A Delsarte–Yudin test of the axes through a regular simplex with 12 vertices as a ground state of 1/(r² + 1) on ℝP¹⁰

N = 12 undirected axes in ℝ¹¹ act as classical particles. Two at an angle θ have the distance r = sin θ. The energy E sums 1/(r² + 1) over all 66 pairs, and E₀ is its minimum. The candidate is the axes through the vectors in ℝ¹² with 1 entry 11 and 11 entries −1, normalized, in the hyperplane of zero sum.

Bounds are rounded outwards (lower ones down, upper ones up).

Each has squared length 132. Moving j of the positive entries, in C(1, j) C(11, j) ways, lowers the dot product by 144j, so the inner product of the unit vectors is 1 − (12/11)j. For axes these inner products are squared.

With t = cos²θ, a pair has f(t) = 1/(2 − t). The zonal polynomials of ℝP¹⁰ are P₁ = (11t − 1)/10, P₂ = (65t² − 26t + 1)/40, P₃ = (323t³ − 255t² + 45t − 1)/112, … Decimals are calculated from unrounded values, and then rounded.
t | partners n | f | P₁ | P₂ | P₃
1/121 | 11 | 121/241 | −1/11 | 289/14641 | −0.0057619
So E/N = ½ Σ n f = 1331/482. The candidate's structure factors S_k = 1 + Σ n P_k are S₁ = 0, S₂ = 1620/1331, S₃ = 0.93662, so it's a 1-design. Any configuration's S_k are sums of squares, and for h = Σ c_k P_k,
2E/N = 12c₀ − h(1) + Σ n (f − h) + Σ_(k≥1) c_k S_k.
A bound needs h ≤ f and c₁, c₂, … ≥ 0.

Equality needs h to touch f at the candidate's value of t, tangentially. That takes degree 1, which the design's strength covers. At t = 1/121, f = 121/241 and f′ = 14641/58081, so the tangent is h = 30371/58081 + (13310/58081) P₁. The slack f − h = (14641/58081)(t − 1/121)²/(2 − t) is nonnegative on [0, 1).

Hence E₀/N ≥ (12c₀ − h(1))/2 = (12 × 30371/58081 − 43681/58081)/2. Both slack sums vanish exactly on the candidate, so it is a ground state, and 2.761410 ≤ E₀/N ≤ 2.761411. Newton's products have no negative coefficient on P₁, P₂, …, so the proof works for every f with nonnegative derivatives: the candidate is universally optimal in Cohn and Kumar's sense.